Boundary terms in a cluster bound for the t–J model on a chain with pentagons, hexagons and five sites per cell at n = 7/10

Spin-½ electrons move on an infinite one-dimensional lattice with sites A, B, C, D and E in each cell, and the operators c are projected so that no site is doubly occupied. Each cell's bonds, with the far end's cell offset in brackets, are of four types:
  α: A–B, D–E
  β: A–C, C–D
  γ: B–E
  δ: A–D(1), D–A(1)
Coordination numbers are 4 for A and D, and 2 for B, C and E.

  H = Σ_bonds [−t T_ij + J(S_i·S_j − (1/4) n_i n_j)],

with T_ij = Σ_σ (c†_iσ c_jσ + h.c.), n_i = n_i↑ + n_i↓ and S_i the spin at i. Here t = −1 and J = 0.2. There are n = 7/10 electrons per site, or 7/2 per cell, and e is the ground-state energy per site.

Take the cluster A0 D0 A1 B1 C1 D1 E1 A2, with sites numbered 1 to 8 in that order. Sites are named by position, so B1 is site B of cell 1. Which equalities between the means of equivalent operators raise its lower bound on e most, once the weights of H's own terms are optimized?

Bounds are rounded outwards (lower ones down, upper ones up). Gaps and percentages come from the printed numbers.

Averaging a ground state over the lattice's symmetries keeps its energy and gives equivalent terms equal means. The equivalent sites are A ~ D and B ~ E. So if a cluster operator h has the same total coefficient, for each type of term, as one cell of H − μ Σ n_i, then 5e − 3.5μ = ⟨h⟩, which is at least the lowest level λ of h over all sectors of particle number and Sᶻ. Each bound has its own best μ, and a cluster's means refer to a mixture of the lowest states of h with the right density. The cluster has the bonds α 34 67, β 35 56, γ 47, δ 16 23 68. Equal weights give
  h = (T_34 + T_35 + T_47 + T_56 + T_67) + (2/3)(T_16 + T_23 + T_68) + 0.2(S_3·S_4 + S_3·S_5 + S_4·S_7 + S_5·S_6 + S_6·S_7) − 0.05(n_3 n_4 + n_3 n_5 + n_4 n_7 + n_5 n_6 + n_6 n_7) + (2/15)(S_1·S_6 + S_2·S_3 + S_6·S_8) − (1/30)(n_1 n_6 + n_2 n_3 + n_6 n_8) − μ[0.4(n_1 + n_2 + n_3 + n_6 + n_8) + (n_4 + n_5 + n_7)],
and e ≥ −0.78623 at μ ≈ 0.66. The largest sector has 560 states. Some of the means that should agree are (uncertified)
  T_34 −0.589, T_67 −0.544;
  S_3·S_4 −0.101, S_6·S_7 −0.078;
  n_3 n_4 0.286, n_6 n_7 0.303;
  T_35 −0.551, T_56 −0.520;
  S_3·S_5 −0.094, S_5·S_6 −0.074;
  T_16 −0.451, T_23 −0.539, T_68 −0.451;
  S_1·S_6 −0.074, S_2·S_3 −0.114, S_6·S_8 −0.074;
  n_1 n_6 0.404, n_2 n_3 0.339, n_6 n_8 0.404;
  n_1 0.854, n_2 0.758, n_3 0.534, n_6 0.531, n_8 0.854;
  n_4 0.683, n_7 0.698.
The optimized weights, at μ = 1.02, round to
  h = 0.45 T_34 + 1.55 T_67 + 0.66 T_35 + 1.34 T_56 + T_47 + 1.85(T_16 + T_68)/2 + 0.15 T_23 − 0.07 S_3·S_4 + 0.47 S_6·S_7 + 0.01 S_3·S_5 + 0.39 S_5·S_6 + 0.2 S_4·S_7 + 0.36(S_1·S_6 + S_6·S_8)/2 + 0.04 S_2·S_3 − 0.35 n_3 n_4 + 0.25 n_6 n_7 − 0.31 n_3 n_5 + 0.21 n_5 n_6 − 0.05 n_4 n_7 − 0.01(n_1 n_6 + n_6 n_8)/2 − 0.09 n_2 n_3 − 0.37(n_1 + n_8)/2 + 0.07 n_2 + 0.13 n_3 − 1.87 n_6 − 0.56 n_4 − 1.48 n_7 − 1.02 n_5.
With 0, 1, 2, … electrons the lowest levels are about 0.00, −4.01, −5.86, −6.93, −7.290, −7.305, −7.305, −7.15, −6.07. The proved minimum gives e ≥ [−7.30514 + 1.02 × 3.5]/5 ≥ −0.74703. A separate certificate, not shown, has less rounded coefficients, and its own minimum over all particle numbers gives −0.74697.

Upper bounds come from trial states. Uncorrelated sites, filled at random, have energy about −0.03430. A Fermi sea with one fixed spin direction on each site (a net spin of 0.35 per site) gives e ≤ −0.59691. Matrix-product states of bond dimension 16, 40 and 100 give e ≤ −0.66178, −0.68186 and −0.68732. A gap is the distance from a lower bound to −0.68732, relative to the energy −0.03430 + 0.68732 = 0.65302 gained over the uncorrelated sites.

If operators F and G are equivalent in the lattice, a multiple of F − G may be added to h, and the best one forces ⟨F⟩ = ⟨G⟩. We write S_ij = ½ c†_i σ c_j + h.c. (σ being the Pauli matrices). For the five types of operator whose means disagree most, among simple ones on up to three orbitals, imposing just the most violated relation gives
  T_36 − T_12, with mean 0.205: e ≥ −0.74685;
  T_17 − T_24, with mean 0.168: e ≥ −0.74667;
  n_4 T_17 − n_7 T_24, with mean 0.165: e ≥ −0.74655;
  n_6 T_17 − n_3 T_24, with mean 0.164: e ≥ −0.74663;
  n_1 T_36 − n_3 T_12, with mean 0.146: e ≥ −0.74681.
Each step below makes such trials and keeps the best, reoptimizing all coefficients. An arrow is a translation, and ~ another symmetry.
step | F | G | their sites | ⟨F⟩, ⟨G⟩ before | both after | lower bound | its rise as a share of the starting gap
1 | n_4 T_17 | n_7 T_24 | B1 A0 E1 ~ E1 D0 B1 | 0.179, 0.014 | 0.095 | −0.74655 | 0.7%
2 | n_8 T_36 | n_3 T_12 | A2 A1 D1 → A1 A0 D0 | 0.032, −0.263 | 0.019 | −0.74601 | 0.9%
3 | n_4 T_37 | n_7 T_46 | B1 A1 E1 ~ E1 B1 D1 | 0.126, 0.040 | 0.044 | −0.74514 | 1.5%
4 | T_24 | T_78 | D0 B1 ~ E1 A2 | 0.170, 0.053 | 0.128 | −0.74459 | 0.9%
5 | S_5·S_38 | S_5·S_26 | C1 A1 A2 ~ C1 D0 D1 | 0.082, 0.032 | 0.047 | −0.74408 | 0.9%
6 | T_38 | T_26 | A1 A2 ~ D0 D1 | 0.110, −0.012 | 0.013 | −0.74343 | 1.1%
7 | n_2 S_4·S_5 | n_8 S_5·S_7 | D0 B1 C1 ~ A2 C1 E1 | −0.052, −0.101 | −0.070 | −0.74304 | 0.7%
8 | T_13 | T_26 | A0 A1 ~ D0 D1 | 0.072, 0.013 | 0.024 | −0.74294 | 0.2%
9 | n_1 T_24 | n_2 T_17 | A0 D0 B1 ~ D0 A0 E1 | 0.114, 0.075 | 0.095 | −0.74275 | 0.3%

At step 3 the largest mismatch, 0.102 between S_1·S_5 and S_2·S_5, would have gained 0.00019, against 0.00087 for the one kept.

Optimizing the weights of H's terms imposes 17 relations and gives −0.74697. Whole families add to that:
family | more relations | lower bound | share of that gap closed
+ T_ij | 11 | −0.74453 | 4.1%
+ n_k n_i n_j | 29 | −0.74454 | 4.1%
+ n_i n_j | 11 | −0.74535 | 2.7%
+ S_i·S_j | 11 | −0.74547 | 2.5%
+ the families on up to two orbitals together | 33 | −0.74270 | 7.2%
The single families' largest mismatches at the optimized weights are T_36 0.032 against T_12 −0.173; n_2 n_3 n_6 0.211 against n_1 n_2 n_3 0.182; n_3 n_6 0.392 against n_1 n_2 0.367; S_5·S_7 −0.014 against S_4·S_5 −0.133.
The last row took 4 s from a warm start, and the nine chosen relations reach 99% of its gain over their starting point.

The gap 0.05538 of the best bound splits among the terms of H by the difference of their uncertified means:
term | coefficient per site | mean in the bound | in the best trial state | part of the gap
T_ij on α bonds | 0.4 | −0.502 | −0.489 | 0.005
S_i·S_j on α bonds | 0.08 | −0.118 | −0.145 | −0.002
T_ij on β bonds | 0.4 | −0.460 | −0.448 | 0.005
T_ij on γ bonds | 0.2 | −0.452 | −0.466 | −0.003
S_i·S_j on γ bonds | 0.04 | −0.221 | −0.299 | −0.003
T_ij on δ bonds | 0.4 | −0.510 | −0.385 | 0.050
S_i·S_j on δ bonds | 0.08 | −0.098 | −0.043 | 0.004
Five smaller terms, not listed, make up −0.001.

Result: −0.74270 ≤ e ≤ −0.68732, a gap of 8.5%. The lower bound comes from adding the families on up to two orbitals together, by a separate certificate that is not shown. The best mean-field energy found, −0.59691, is too high by 0.09041 to 0.14579.